Three proposed lower bounds for masses 3, 1 and ∞ and charges −1, −1 and 3/2

In the 3D continuum (ħ = 1), three particles with masses 3, 1 and ∞ and charges −1, −1 and 3/2 have
H = p₁²/6 + p₂²/2 + 1/r₁₂ − 3/(2r₁₃) − 3/(2r₂₃).
E is the bottom of the spectrum, with particle 3 fixed.
Test these claims.
(a) In the bare ground state ⟨r₁₂⟩ = 205/192, so Cauchy–Schwarz bounds 1/r₁₂ by 1/(205/192) times its projector, and E ≥ −9/2 + 1/(205/192).
(b) The state exp(−9r₁₃/2 − 3r₂₃/2) minimizes the rest of H, and any change to it costs energy, so adding its repulsion gives E ≥ −9/2 + 171/128.
(c) The exact ground state has ⟨1/r₁₂⟩ ≥ 1/(⟨r₁₃⟩ + ⟨r₂₃⟩), and 1s orbitals have ⟨r⟩ = 1/3 and 1, so E ≥ −9/2 + 1/(1/3 + 1).

Final and intermediate bounds are rounded outwards (lower ones down, upper ones up) unless marked otherwise, with their coefficients rounded in the safe direction. The gap comes from the printed bounds.

1. A trial state. Any state's mean energy bounds E from above. Put r₁₂ = x + y, r₁₃ = x + z, r₂₃ = y + z, with volume r₁₂r₁₃r₂₃ dx dy dz. For the weight exp(−αx − βy − γz), let Π = αβγ. In units of 1/Π³, the overlap (the integral of 1) is 2(α + β + γ)(αβ + αγ + βγ) − 4Π, and the integral of 1/r₁₂ is 2α²β² + (α + β + γ)Π. By parts, ψ = e^(−F) has ⟨p²⟩ = ⟨∇²F⟩/2. Take ψ = exp(−4r₁₃ − r₂₃/2).
ψ² has (α, β, γ) = (8, 1, 9), Π = 72 and overlap 2·18·89 − 4·72 = 2916. 1/r₁₂ gives 2·8² + 1296 = 1424, 1/r₁₃ gives 2·72² + 1296 = 11664 and 1/r₂₃ gives 2·9² + 1296 = 1458.
Then p₁² gives 4·11664 = 46656 and p₂² gives (1/2)·1458 = 729. The kinetic energy is (1/6)·46656 + (1/2)·729 = 16281/2 and the net attraction is −1424 + (3/2)·11664 + (3/2)·1458 = 18259.
Multiplying the exponents by λ gives ⟨H⟩ ≤ 2.7917λ² − 6.2616λ. At λ ≈ 1.121, E ≤ −6.2616²/(4·2.7917) ≤ −3.511.

2. A bound that holds. Without 1/r₁₂ the ground state is exp(−9r₁₃/2 − 3r₂₃/2), at −27/8 − 9/8 = −9/2, and the next level is 27/32 higher. The bare ground state has ⟨r₁₂⟩ = 3/9 + 3/3 − (3·(9/2)² + 7·(9/2)·(3/2) + 3·(3/2)²)/(2·6³) = 205/192, so by Cauchy–Schwarz 1/r₁₂ is at least 1/(205/192) times its projector. That lifts this one state and leaves the next level where it is.
E ≥ −9/2 + min(1/(205/192), 27/32) = −117/32 ≥ −3.657.

3. The claims.
(a) comes to about −3.563, which the bounds here don't decide. The argument fails. States orthogonal to the bare one get no repulsion from the projector, and start 27/32 higher, which is less than 1/(205/192) ≈ 0.9366.
(b) comes to −3.165 (rounded down), and is false: the trial state lies at least 0.346 below it. A small change costs only at second order, and lowers the repulsion at first order. First-order perturbation theory is an upper bound.
(c) comes to −3.75. That's true, as E ≥ −3.657, but the argument fails. Those radii belong to the bare orbitals, and nothing here bounds the exact state's.

Result: −3.657 ≤ E ≤ −3.511. The gap is 4.2% of the trial state's total binding, 3.511.